Raising a lower bound with T1 and T2 operators, a few at a time: H₅⁻ as a trigonal bipyramid with edges of 1.75 Å

H₅⁻, as a trigonal bipyramid (apexes last) with edges of 1.75 Å. We keep all 6 electrons, in 5 localized ROHF/cc-pVDZ orbitals of the triplet. Filled in the mean field: 1 = s(H4), 2 = s(H5). Half filled: 3 = σ*(H1–H2), 4 = σ*(H1–H3). Empty: 5 = s(H4) + s(H5).

Let a_p and b_p remove an up and a down electron from orbital p, and E_pq = a_p†a_q + b_p†b_q. Then H = Σ h_pq E_pq + ½ Σ (pq|rs) (E_pq E_rs − δ_qr E_ps) is defined by these rounded integrals, with h_pq = h_qp and (pq|rs) = (qp|rs) = (rs|pq). Any others are set to zero. That can drop small repulsion integrals. With that and the rounding, this H is only a model of the active space. Energies are in millihartree.
h11 = −1675, h22 = −1675, h33 = −1524, h44 = −1524, h55 = −1438, h12 = −164, h15 = 55, h25 = 55
(11|11) = 427, (11|22) = 257, (11|33) = 307, (11|44) = 307, (11|55) = 358, (22|22) = 427, (22|33) = 307, (22|44) = 307, (22|55) = 358, (33|33) = 417, (33|44) = 311, (33|55) = 314, (44|44) = 417, (44|55) = 314, (55|55) = 391
(12|12) = 21, (13|13) = 41, (14|14) = 41, (15|15) = 96, (23|23) = 41, (24|24) = 41, (25|25) = 96, (34|34) = 53, (35|35) = 46, (45|45) = 46
(11|12) = 3, (11|15) = 80, (11|25) = −60, (22|12) = 3, (22|15) = −60, (22|25) = 80, (33|12) = 39, (33|13) = −29, (33|14) = 29, (33|15) = −39, (33|23) = −29, (33|24) = 29, (33|25) = −39, (33|35) = 33, (33|45) = −33, (44|12) = 39, (44|13) = 29, (44|14) = −29, (44|15) = −39, (44|23) = 29, (44|24) = −29, (44|25) = −39, (44|35) = −33, (44|45) = 33, (55|12) = −4, (55|15) = 18, (55|25) = 18
(12|15) = −24, (12|25) = −24, (13|23) = 35, (13|34) = 29, (13|35) = −40, (14|24) = 35, (14|34) = 29, (14|45) = −40, (15|25) = −35, (23|34) = 29, (23|35) = −40, (24|34) = 29, (24|45) = −40, (34|35) = −33, (34|45) = −33

E₀ is the lowest energy of this finite-basis H for 6 electrons with total spin 1. ⟨H⟩ is linear in the moments γ_pq = ⟨E_pq⟩ and Γ(pq|rs) = ⟨E_pq E_rs⟩ − δ_qr γ_ps, the spin-free one- and two-electron reduced density matrices (RDMs). As H is real, we can take the state to be real, with γ_pq = γ_qp and Γ(pq|rs) = Γ(rs|pq) = Γ(qp|sr). Minimizing ⟨H⟩ over all values of the moments that meet a chosen set of necessary conditions is a semidefinite program, and gives a lower bound (the variational 2-RDM method, or bootstrap).

Our operators are the excitations E_pq, the triplet excitations M_pq = √6 b_p†a_q, the singlet pairs S_pq = b_q a_p + b_p a_q, the triplet pairs T_pq = √6 a_q a_p, the hole pairs S† and T†, and c_p = √2 a_p and c†. The square roots only clear fractions. Averaging a state over all directions of its spin leaves γ and Γ unchanged, so we always do so, for trial states too. Then γ and Γ determine the averages of our operators' products, through ⟨a_p†a_q⟩ = γ_pq/2, ⟨a_p†b_r†b_s a_q⟩ = [2Γ(pq|rs) + Γ(ps|rq)]/6 and ⟨a_p†a_r†a_s a_q⟩ = [Γ(pq|rs) − Γ(ps|rq)]/6, and the same with a and b exchanged.

The N-representability conditions that we impose are:
- Sum rules, two for the number of electrons and one for the total spin: Σ γ_pp = 6, Σ_r Γ(pq|rr) = 5γ_pq and Σ Γ(pq|qp) = −10.
- The square O†O has ⟨O†O⟩ ≥ 0 for every real combination O of the operators in a chosen basis, so that their moment matrix ⟨A†B⟩ is positive semidefinite. It has a block for each type of operator, and the constant 1 counts as type E. Complete blocks give the P (S, T), Q (S†, T†) and G (E, M) conditions.

For a cubic operator O, the three-body terms cancel in the anticommutator {O†, O} = O†O + OO†, which we take as its square. So ⟨{O†, O}⟩ ≥ 0 is one more condition on the same moments (Erdahl). Cubic operators in the basis get blocks of their own, with entries ⟨{A†, B}⟩. The blocks Ec and Ma hold the products E_pq c_r (spin 1/2) and M_pq a_r (spin 3/2), and if complete they give the T2 condition. Sc and Ta hold S_pq c_r (spin 1/2) and T_pq a_r (spin 3/2), and give T1. Not all are independent, as S_pq c_r + S_qr c_p + S_rp c_q = 0.

This H is small enough to diagonalize, so we do that first. To make a trial state, we take the main kets of the exact lowest state, and optimize and round their amplitudes. This trial state, which we don't normalize, gives an upper bound. In its kets, pq creates the singlet pair a_p†b_q† + a_q†b_p†, pp creates a_p†b_p†, and a lone p creates a_p†.
ψ = 100|11 22 3 4⟩ − 16|11 55 3 4⟩ − 16|22 55 3 4⟩ − 9|12 55 3 4⟩ − 8|11 23 4 5⟩ + 8|11 45 2 3⟩ − 8|13 22 4 5⟩ + 8|22 45 1 3⟩ − 2|11 25 3 4⟩ − 2|15 22 3 4⟩
Its energy is U ≈ −5421.299, and its correlation energy, counted from its first ket, is 63. The orbitals hold 1.92, 1.92, 1.00, 1.00 and 0.17 electrons, each rounded separately. By the gap we mean U minus the lower bound, and by a gain or loss a rise or fall of the lower bound. We also use E₀ to judge our progress and decide when to stop.

We start with every linear and quadratic operator in the basis. The bound is then −5433.19.

At each step we look for single operators or small groups that would rule out the current minimizer, and shortlist them, mainly by cheap estimates that use ψ. We try each candidate by solving again, and keep the one that raises the bound most per operator. Those that we show or work through are picked afterwards: the winner, and a sample that favours large gains and violations. Choices are made before rounding, and ties or very near ties are broken arbitrarily. Gains, losses and computed bounds follow from the rounded gaps, so a very small gain or loss shows as zero. Moments, matrix entries, weights and other diagnostics are each rounded from unrounded values, so they can disagree in the last digits, or show as zero when small. Numbers are computed in floating point unless they are called proved. Proved bounds are rounded outwards, and the windows between them come from the printed numbers, as do percentages. By the minimizer we mean the optimal moments, taken near their analytic centre if they aren't unique.

The dual solution is a certificate: it writes ⟨H⟩ as the bound plus nonnegative terms, such as weighted squares. A term's slack is its value in ψ, so the slacks add up to the gap and show where the bound, or ψ, falls short. In a tight certificate, an operator's square can therefore have a large weight only if the operator nearly annihilates ψ. A certificate's split into squares isn't unique, so squares that we quote in different places can come from different splits.

Step 1. The gap is 11.89. We try 24 candidates, and show 7.
Terms with most slack, taking at most one from each block: the square of E44 + 0.6 E45 − 0.59 E35 − 3 + … with weight 67 has 3.0; the square of M15 + M25 + 0.65 M12 + 0.65 M21 + … with weight 32 has 1.4.
Gains from some candidates: E13c5, E23c5, E53c5 and E55c3 → 0.26; E31c5 and E32c5 → 0.01; M33a5, M44a5, M51a5 and M52a5 → 0.36; M33a5, M51a5 and M52a5 → 0.15; S11c2, S22c1, S44c1, S55c1 and S55c2 → 0.98; S11c5 and S22c5 → 0.25; S13c2, S34c2, S35c1 and S35c2 → 0.37.
A larger group can help where its members can't. So when progress is slow, we may also add many of a block's operators at once, and repeatedly drop those that the certificate needs least. Of the groups along the way that are small enough for one step (never over 14) and keep over 15% of the gain that the pruning starts with, we take the one that gains most per operator. Blocks that are hardly violated or lack fewer than four operators are left out. A dash means that the operators added gain too little to be worth pruning, or that pruning left no such group. In block Ec the pruning starts from only 64 of the missing operators.
block | lowest eigenvalue if complete | missing operators | gain from all | group left by pruning | its gain | per operator
Ec | −0.16 | 125 | 10.14 | E11c5, E12c5, E21c5, E22c5, E32c1, E32c5, E35c1, E41c5, E42c5, E51c1, E52c2 | 1.01 | 0.092
Ma | −0.11 | 50 | 1.49 | M33a5, M44a5, M51a5, M52a5 | 0.36 | 0.090
Sc | −0.21 | 50 | 9.92 | S11c2, S11c4, S22c1, S23c1, S24c1, S33c1, S34c1, S35c1, S35c2, S44c1, S45c1, S45c2, S55c1, S55c2 | 5.72 | 0.41
We keep S11c2, S11c4, S22c1, S23c1, S24c1, S33c1, S34c1, S35c1, S35c2, S44c1, S45c1, S45c2, S55c1 and S55c2.

If a square averages to −v at the minimizer, forcing it up to zero should raise the bound by about kv²/2, where k is its stiffness. A new operator often gains more than that, since it allows other squares too. One extra solve gives the stiffness of every square: 1/k = gᵀ(∇²Φ)⁻¹g, where g is the gradient of that average with respect to the independent moments, and Φ = −μ Σ log det is the interior-point solver's barrier, summed over the blocks and scalar inequalities, at the central path's point with μ = gap/200.

Step 2. The gap is 6.17. We try 45 candidates, and show 11.
Slack in each block or other part of the certificate, leaving out any that rounds to zero: E 0.6, M 3.0, S 0.2, S† 0.8, Sc 1.6.
Terms with most slack: the square of M15 + 0.89 M25 + 0.55 M21 + 0.42 M12 + … with weight 38 has 1.9; the square of S35c1 − 0.75 S35c2 − 0.68 S34c1 + 0.36 S33c1 + … with weight 14 has 0.7.
(a) The minimizer has Γ(13|35) = 0.27 (0.17 in ψ; coefficient −80 in ⟨H⟩, counting every term with this moment) and Γ(11|55) = 0.15 (0.19 in ψ). For A = S35c1, B = S35c2, C = S23c1 and D = S11c3,
⟨{A†, A}⟩ = 4 − 2γ11 − 2γ33 − 2γ55 + Γ(11|33) + Γ(11|55) + 2Γ(33|55) + 2Γ(35|53) = 0.111
⟨{A†, B}⟩ = −2γ12 + Γ(12|33) + Γ(12|55) = 0.037, ⟨{B†, B}⟩ = 4 − 2γ22 − 2γ33 − 2γ55 + Γ(22|33) + Γ(22|55) + 2Γ(33|55) + 2Γ(35|53) = 0.119
⟨{A†, C}⟩ = −2γ25 + Γ(11|25) + 2Γ(23|35) + 2Γ(25|33) = 0.183, ⟨{B†, C}⟩ = γ15 + Γ(12|25) − Γ(13|35) − Γ(15|33) = −0.268, ⟨{C†, C}⟩ = 4 − 2γ11 − 2γ22 − 2γ33 + Γ(11|22) + Γ(11|33) + 2Γ(22|33) + 2Γ(23|32) = 1.84
⟨{A†, D}⟩ = 2γ15 − 2Γ(11|15) − 2Γ(13|35) − 2Γ(15|33) = −0.539, ⟨{B†, D}⟩ = −2Γ(12|15) = 0.01, ⟨{C†, D}⟩ = 2γ12 − 2Γ(11|12) − 2Γ(12|33) − 2Γ(13|32) = −0.07, ⟨{D†, D}⟩ = 8 − 8γ11 − 4γ33 + 4Γ(11|11) + 4Γ(11|33) = 3.77
So O = A − 0.6B − 0.2C + 0.14D has ⟨{O†, O}⟩ = −0.029, against 0.049 in ψ.
Adding S11c3 would give the enlarged matrix the lowest eigenvalue −0.043, whose eigenvector's square has stiffness 860, which suggests a gain of 0.80. It gains 0.96.
(b) The minimizer has Γ(13|35) = 0.27 (0.17 in ψ; coefficient −80 in ⟨H⟩) and Γ(15|33) = 0.00 (−0.03 in ψ; coefficient −78 in ⟨H⟩). For A = S35c2, B = S35c1 and C = S13c2,
⟨{A†, A}⟩ = 4 − 2γ22 − 2γ33 − 2γ55 + Γ(22|33) + Γ(22|55) + 2Γ(33|55) + 2Γ(35|53) = 0.119
⟨{A†, B}⟩ = −2γ12 + Γ(12|33) + Γ(12|55) = 0.04, ⟨{B†, B}⟩ = 4 − 2γ11 − 2γ33 − 2γ55 + Γ(11|33) + Γ(11|55) + 2Γ(33|55) + 2Γ(35|53) = 0.11
⟨{A†, C}⟩ = −2γ15 + 2Γ(13|35) + Γ(15|22) + 2Γ(15|33) = 0.54, ⟨{B†, C}⟩ = γ25 + Γ(12|51) − Γ(23|35) − Γ(25|33) = −0.09, ⟨{C†, C}⟩ = 4 − 2γ11 − 2γ22 − 2γ33 + Γ(11|22) + 2Γ(11|33) + 2Γ(13|31) + Γ(22|33) = 1.96
So O = A − 0.4B − 0.3C has ⟨{O†, O}⟩ = −0.065, against 0.082 in ψ.
Adding S13c2 would give eigenvalue −0.057 and stiffness 170, so we expect 0.28. It gains 0.70.
Gains from other candidates: E23c3 → 0.00; M33a5, M51a5 and M52a5 → 0.56; S11c3, S13c2 and S23c5 → 1.24; S12c3 → 0.70; S13c5 → 0.07; S14c5 and S24c5 → 0.15; S22c4 → 0.14; S24c5 → 0.03; S34c2 → 0.22.
We keep S11c3, which takes three electrons from s(H4) and σ*(H1–H2).

Step 3. The gap is 5.21. We try 40 candidates, and show 10.
The off-diagonal moments that lower the minimizer's energy most, relative to ψ, are γ12 = 0.042 (0.028 in ψ; coefficient −328 in ⟨H⟩), Γ(15|22) = −0.03 (−0.06 in ψ; coefficient −120 in ⟨H⟩), Γ(13|35) = 0.20 (0.17 in ψ; coefficient −80 in ⟨H⟩) and Γ(14|45) = 0.20 (0.17 in ψ; coefficient −80 in ⟨H⟩).
The minimizer has Γ(12|44) = 0.051 (0.028 in ψ; coefficient 78 in ⟨H⟩) and Γ(14|42) = 0.019 (0.003 in ψ; coefficient 70 in ⟨H⟩). For A = S24c5, B = S14c5 and C = S22c4,
⟨{A†, A}⟩ = 4 − 2γ22 − 2γ44 − 2γ55 + 2Γ(22|44) + Γ(22|55) + 2Γ(24|42) + Γ(44|55) = 0.08
⟨{A†, B}⟩ = −2γ12 + 2Γ(12|44) + Γ(12|55) + 2Γ(14|42) = 0.130, ⟨{B†, B}⟩ = 4 − 2γ11 − 2γ44 − 2γ55 + 2Γ(11|44) + Γ(11|55) + 2Γ(14|41) + Γ(44|55) = 0.11
⟨{A†, C}⟩ = 2γ25 − 2Γ(22|25) + 2Γ(24|45) = 0.34, ⟨{B†, C}⟩ = −2Γ(12|52) = 0.00, ⟨{C†, C}⟩ = 8 − 8γ22 − 4γ44 + 4Γ(22|22) + 4Γ(22|44) = 3.84
So O = A − 0.8B − 0.1C has ⟨{O†, O}⟩ = −0.087, against 0.065 in ψ.
Adding S14c5, S22c4 and S24c5 would give eigenvalue −0.082 and stiffness 40, so we expect 0.13. They gain 0.24, and separately they gain 0.02, 0.09 and 0.01.
Other candidates:
add | lowest eigenvector of the enlarged matrix | eigenvalue −v | eigenvector's square in ψ | k | kv²/2 | gain
M44a5, M51a5, M52a5 | 0.7 M51a5 + 0.7 M52a5 + 0.2 M44a5 | −0.064 | 0.12 | 450 | 0.92 | 0.47
M53a5 | M53a5 | −0.033 | 0.12 | 150 | 0.08 | 0.05
M54a5 | M54a5 | −0.033 | 0.12 | 150 | 0.08 | 0.05
S12c3 | 0.7 S35c1 − 0.6 S35c2 − 0.3 S34c1 − 0.1 S12c3 + … | −0.014 | 0.011 | 1000 | 0.10 | 0.27
S12c5 | 0.6 S55c1 + 0.5 S55c2 − 0.4 S12c5 + 0.3 S33c1 + … | −0.0082 | 0.022 | 4400 | 0.15 | 0.19
S13c5 | 0.5 S35c2 − 0.5 S35c1 + 0.5 S13c5 + 0.3 S34c1 + … | −0.010 | 0.030 | 300 | 0.02 | 0.02
S14c5 | 0.5 S45c2 − 0.5 S45c1 + 0.5 S14c5 + 0.3 S34c1 + … | −0.010 | 0.030 | 300 | 0.02 | 0.02
S14c5, S24c5 | 0.7 S14c5 − 0.6 S24c5 − 0.2 S45c1 + 0.1 S34c1 + … | −0.064 | 0.040 | 40 | 0.08 | 0.06
S25c4 | 0.7 S45c1 − 0.5 S45c2 − 0.4 S34c1 − 0.2 S25c4 + … | −0.0028 | 0.022 | 1800 | 0.01 | 0.01
We keep S12c3, which takes three electrons from s(H4), s(H5) and σ*(H1–H2).

Step 4. The gap is 4.94. We try 42 candidates, and show 9.
The minimizer has γ11 = 1.901 (1.916 in ψ). For A = E13c3,
⟨{A†, A}⟩ = γ11 − Γ(11|33) + Γ(33|33) = −0.0030
So O = A has ⟨{O†, O}⟩ = −0.0030, against 0 in ψ.
Adding E13c3 would give eigenvalue −0.0030 and stiffness 310, so we expect less than 0.01. It gains 0.00.
Other candidates:
add | eigenvector | −v | in ψ | k | kv²/2 | gain
M33a5, M51a5, M52a5 | 0.8 M52a5 + 0.6 M51a5 + 0.2 M33a5 | −0.064 | 0.12 | 450 | 0.92 | 0.48
M54a5 | M54a5 | −0.040 | 0.12 | 150 | 0.12 | 0.07
S12c4 | 0.6 S45c2 − 0.6 S45c1 + 0.2 S34c1 + 0.1 S12c4 + … | −0.021 | 0.014 | 680 | 0.15 | 0.42
S14c2 | 0.7 S45c2 − 0.6 S45c1 + 0.2 S34c1 − 0.1 S14c2 + … | −0.022 | 0.015 | 600 | 0.15 | 0.42
S14c5 | 0.6 S45c2 − 0.5 S45c1 + 0.4 S14c5 + 0.4 S34c1 + … | −0.0088 | 0.028 | 460 | 0.02 | 0.03
S14c5, S24c5 | 0.7 S24c5 − 0.7 S14c5 + 0.2 S45c1 − 0.1 S45c2 + … | −0.088 | 0.044 | 49 | 0.19 | 0.14
S15c4 | 0.7 S45c1 − 0.4 S45c2 − 0.3 S34c1 + 0.3 S15c4 + … | −0.0056 | 0.016 | 1600 | 0.03 | 0.03
S25c4 | 0.6 S45c1 − 0.6 S45c2 − 0.4 S25c4 − 0.3 S34c1 + … | −0.0078 | 0.029 | 700 | 0.02 | 0.02
We keep S12c4, which takes three electrons from s(H4), s(H5) and σ*(H1–H3). The new certificate has S12c4 in the square of S45c1 − 0.69 S45c2 − 0.65 S34c1 − 0.12 S12c4 + …, with weight 17.

Step 5. The gap is 4.52. We try 36 candidates, and show 13.
Terms with most slack: the square of M25 + 0.99 M15 + 0.57 M12 + 0.56 M21 + … with weight 31 has 1.6; the square of E25 − 0.92 E15 − 0.35 E12 + 0.33 E21 + … with weight 48 has 0.7; the square of S34c1 − 0.77 S35c1 − 0.77 S45c1 + 0.53 S35c2 + … with weight 14 has 0.34.
(a) The minimizer has Γ(12|44) = 0.052 (0.028 in ψ; coefficient 78 in ⟨H⟩) and Γ(14|42) = 0.021 (0.003 in ψ; coefficient 70 in ⟨H⟩). For A = S24c5, B = S14c5 and C = S22c4,
⟨{A†, A}⟩ = 4 − 2γ22 − 2γ44 − 2γ55 + 2Γ(22|44) + Γ(22|55) + 2Γ(24|42) + Γ(44|55) = 0.08
⟨{A†, B}⟩ = −2γ12 + 2Γ(12|44) + Γ(12|55) + 2Γ(14|42) = 0.135, ⟨{B†, B}⟩ = 4 − 2γ11 − 2γ44 − 2γ55 + 2Γ(11|44) + Γ(11|55) + 2Γ(14|41) + Γ(44|55) = 0.10
⟨{A†, C}⟩ = 2γ25 − 2Γ(22|25) + 2Γ(24|45) = 0.37, ⟨{B†, C}⟩ = −2Γ(12|52) = 0.01, ⟨{C†, C}⟩ = 8 − 8γ22 − 4γ44 + 4Γ(22|22) + 4Γ(22|44) = 3.82
So O = A − 0.8B − 0.1C has ⟨{O†, O}⟩ = −0.11, against 0.065 in ψ.
Adding S14c5, S22c4 and S24c5 would give eigenvalue −0.10 and stiffness 50, so we expect 0.25. They gain 0.62, and separately they gain 0.02, 0.15 and 0.01.
(b) The minimizer has Γ(55|55) = 0.17 (0.12 in ψ). For A = M54a5,
⟨{A†, A}⟩ = 3γ55 − Γ(44|55) − 2Γ(45|54) − 3Γ(55|55) = −0.044
So O = A has ⟨{O†, O}⟩ = −0.044, against 0.12 in ψ.
Adding M54a5 would give eigenvalue −0.044 and stiffness 140, so we expect 0.14. It gains 0.10.
(c) The minimizer has Γ(55|55) = 0.17 (0.12 in ψ). For A = M51a5, B = M52a5, C = M33a5 and D = M44a5,
⟨{A†, A}⟩ = 3γ55 − Γ(11|55) − 2Γ(15|51) − 3Γ(55|55) = 0.03
⟨{A†, B}⟩ = −Γ(12|55) − 2Γ(15|52) = −0.012, ⟨{B†, B}⟩ = 3γ55 − Γ(22|55) − 2Γ(25|52) − 3Γ(55|55) = 0.03
⟨{A†, C}⟩ = −2Γ(13|35) − Γ(15|33) = −0.34, ⟨{B†, C}⟩ = −2Γ(23|35) − Γ(25|33) = −0.34, ⟨{C†, C}⟩ = 3γ33 − 3Γ(33|33) − Γ(33|55) − 2Γ(35|53) = 2.90
⟨{A†, D}⟩ = −2Γ(14|45) − Γ(15|44) = −0.34, ⟨{B†, D}⟩ = −2Γ(24|45) − Γ(25|44) = −0.34, ⟨{C†, D}⟩ = −Γ(33|44) − 2Γ(34|43) = 0.96, ⟨{D†, D}⟩ = 3γ44 − 3Γ(44|44) − Γ(44|55) − 2Γ(45|54) = 2.90
So O = A + B + 0.2C + 0.2D has ⟨{O†, O}⟩ = −0.20, against 0.19 in ψ.
Adding M33a5, M44a5, M51a5 and M52a5 would give eigenvalue −0.10 and stiffness 530, so we expect 2.7. They gain 0.88.
Gains from other candidates: E41c1, E41c5, E42c2 and E42c5 → 0.07; M33a5, M51a5 and M52a5 → 0.41; M53a5 → 0.10; S11c5 → 0.05; S12c5 → 0.21; S15c3 → 0.02; S22c3 → 0.15; S24c5 → 0.01; S25c1 → 0.11; S33c2 → 0.04.
We keep M33a5, M44a5, M51a5 and M52a5.

Step 6. The gap is 3.64. We try 42 candidates, and show 4.
Slack by part: E 0.31, M 1.09, S† 0.39, Ma 0.99, Sc 0.86.
Gains from some candidates: M11a2 and M21a2 → 0.07; S14c5 and S24c5 → 0.01; S22c3 → 0.12; S22c4 → 0.12.
We again add many operators at once and prune them. In block Ec the pruning starts from only 64 of the missing operators.
block | lowest eigenvalue if complete | missing operators | gain from all | group left by pruning | its gain | per operator
Ec | −0.065 | 125 | 2.43 | E31c1, E31c5, E32c2, E32c5, E41c1, E41c5, E42c2, E42c5 | 0.27 | 0.034
Ma | −0.033 | 46 | 0.25 | – | – | –
Sc | −0.10 | 33 | 1.67 | S13c5, S14c5, S22c3, S22c4, S23c5, S24c5 | 1.21 | 0.20
We keep S13c5, S14c5, S22c3, S22c4, S23c5 and S24c5.

Step 7. The gap is 2.431. We try 22 candidates, and show 5.
Gains from some candidates: S12c5 → 0.066; S33c4 → 0.002; S34c2 → 0.059; S44c2 → 0.032; S44c5 → 0.008.
We again add many operators at once and prune them. In block Ec the pruning starts from only 64 of the missing operators.
block | lowest eigenvalue if complete | missing operators | gain from all | group left by pruning | its gain | per operator
Ec | −0.027 | 125 | 1.263 | E11c5, E12c5, E15c1, E21c2, E21c5, E22c5, E25c2, E31c3, E33c5, E41c4, E42c4, E44c5, E52c1, E55c5 | 0.212 | 0.015
Ma | −0.0021 | 46 | 0.000 | – | – | –
Sc | −0.022 | 27 | 0.457 | S33c2, S34c2, S44c2 | 0.388 | 0.129
We keep S33c2, S34c2 and S44c2.

Step 8. The gap is 2.043. We try 7 candidates, and show 6.
Terms with most slack: the square of M15 + M25 + 0.32 M12 + 0.32 M21 + … with weight 35 has 0.9; the square of E15 − E25 + 0.25 E51 − 0.25 E52 + … with weight 30 has 0.29; the square of S55c1 + S55c2 + 0.25 S11c2 + 0.25 S22c1 + … with weight 9.2 has 0.21.
Gains from some candidates: S11c5 → 0.038; S12c5 → 0.047; S22c5 → 0.038; S25c1 → 0.015; S33c5 → 0.000; S44c5 → 0.000.
We again add many operators at once and prune them. In block Ec the pruning starts from only 64 of the missing operators.
block | lowest eigenvalue if complete | missing operators | gain from all | group left by pruning | its gain | per operator
Ec | −0.029 | 125 | 0.959 | E11c2, E11c5, E15c2, E21c1, E21c5, E22c1, E22c2, E25c1, E25c2, E31c3, E33c5, E41c4, E44c5, E55c5 | 0.222 | 0.016
Ma | −0.0059 | 46 | 0.017 | – | – | –
Sc | −0.0035 | 24 | 0.069 | – | – | –
We keep S12c5, which takes three electrons from s(H4), s(H5) and s(H4) + s(H5).

Step 9. The gap is 1.996. We try 8 candidates, and show 4.
Gains from some candidates: S11c5 → 0.013; S22c5 → 0.013; S22c5, S33c5 and S44c5 → 0.019; S33c5 → 0.001.
We again add many operators at once and prune them. In block Ec the pruning starts from only 64 of the missing operators.
block | lowest eigenvalue if complete | missing operators | gain from all | group left by pruning | its gain | per operator
Ec | −0.030 | 125 | 0.919 | E11c2, E11c5, E15c2, E21c1, E21c5, E22c1, E22c2, E25c1, E25c2, E31c3, E33c5, E41c4, E44c5, E55c5 | 0.202 | 0.014
Ma | −0.0056 | 46 | 0.016 | – | – | –
Sc | −0.0012 | 23 | 0.022 | – | – | –
We keep E11c2, E11c5, E15c2, E21c1, E21c5, E22c1, E22c2, E25c1, E25c2, E31c3, E33c5, E41c4, E44c5 and E55c5.

In tables, O combines the new operators, and perhaps some already in the basis, so that its square has a negative average at the minimizer.

Steps 10 to 13, showing only what we keep:
step | gap | add | O | ⟨{O†, O}⟩ | in ψ | gain
10 | 1.794 | E51c2 | (no short one found with round coefficients and a sizeable violation) | – | – | 0.125
11 | 1.669 | E51c1 | (no short one found with round coefficients and a sizeable violation) | – | – | 0.065
12 | 1.604 | E12c2 | (no short one found with round coefficients and a sizeable violation) | – | – | 0.024
13 | 1.580 | E33c2 | (no short one found with round coefficients and a sizeable violation) | – | – | 0.025

At step 12 we also tried adding many operators at once and pruning them, but got no better small group. With 49 operators added, the bound is −5422.854 and the gap is 1.555. We stop here, after trying two more steps and undoing them, because they gain little per operator. The first one's best candidate, E54c4, would gain only 0.016. Adding many operators at once and pruning them gives no better small group.

To judge what completing one block would gain, we can add up kv²/2 over the negative eigenvectors that it would have at the last minimizer:
block | lowest eigenvalue | Σ kv²/2 | gain
Ec | −0.0056 | 0.063 | 0.478
Ma | 0.019 | 0 | 0.000
Sc | −0.0047 | <0.001 | 0.011
Ta | 0.067 | 0 | 0.000
Completing every cubic block would leave a gap of 1.071.

Call an orbital full if it holds over 1.5 electrons in ψ, empty if under 0.5, and otherwise half-full. This is what the bound loses when a whole class of operators is taken out of the basis, leaving aside the constant and any linear operators:
block | takes electrons from | puts them into | operators | loss
Ec | full, full | full | 5 | 0.441
Ec | empty, full | full | 5 | 0.441
Ec | full, half-full | half-full | 3 | 0.441
Ec | empty, half-full | half-full | 2 | 0.285
Ec | full, full | empty | 2 | 0.183
Ec | empty, empty | empty | 1 | 0.222
Ma | empty, half-full | half-full | 2 | 0.000
Ma | empty, full | empty | 2 | 0.000
Sc | full, full, full | – | 2 | 1.115
Sc | full, full, half-full | – | 8 | 5.62
Sc | empty, full, full | – | 1 | 0.025
Sc | empty, full, half-full | – | 8 | 6.89
Sc | full, half-full, half-full | – | 6 | 5.89
Sc | empty, empty, full | – | 2 | 1.115

The sum-of-squares certificate for the conditions that we chose, rounded to rational numbers and verified in exact arithmetic, proves E₀ ≥ −5422.854. These are some of its main squares:
weight | operator | slack
45 | M15 + 0.8 M25 + 0.27 M12 + 0.26 M21 + … | 0.77
41 | S11† + 0.61 S15† + 0.45 S22† − 0.45 S12† + … | 0.01
31 | E21c5 + 0.95 E25c1 − 0.43 E44c5 − 0.42 E33c5 + … | 0.17
11 | S45c1 − 0.99 S45c2 − 0.51 S34c1 + 0.43 S34c2 + … | 0.06
11 | S35c1 − 0.99 S35c2 − 0.51 S34c1 + 0.43 S34c2 + … | 0.06
6.1 | S55c2 + 0.9 S55c1 + 0.43 S33c1 + 0.43 S44c2 + … | 0.14
Since S15† puts an electron into the nearly full s(H4), it nearly annihilates ψ, and its square averages to only 0.0014 there.

With the trial state, we have proved −5422.854 ≤ E₀ ≤ −5421.298, a window of 1.556, or 2.5% of ψ's correlation energy. Our earlier diagonalization gave E₀ ≈ −5421.328, so the lower bound is off by 1.526 and the upper by 0.030.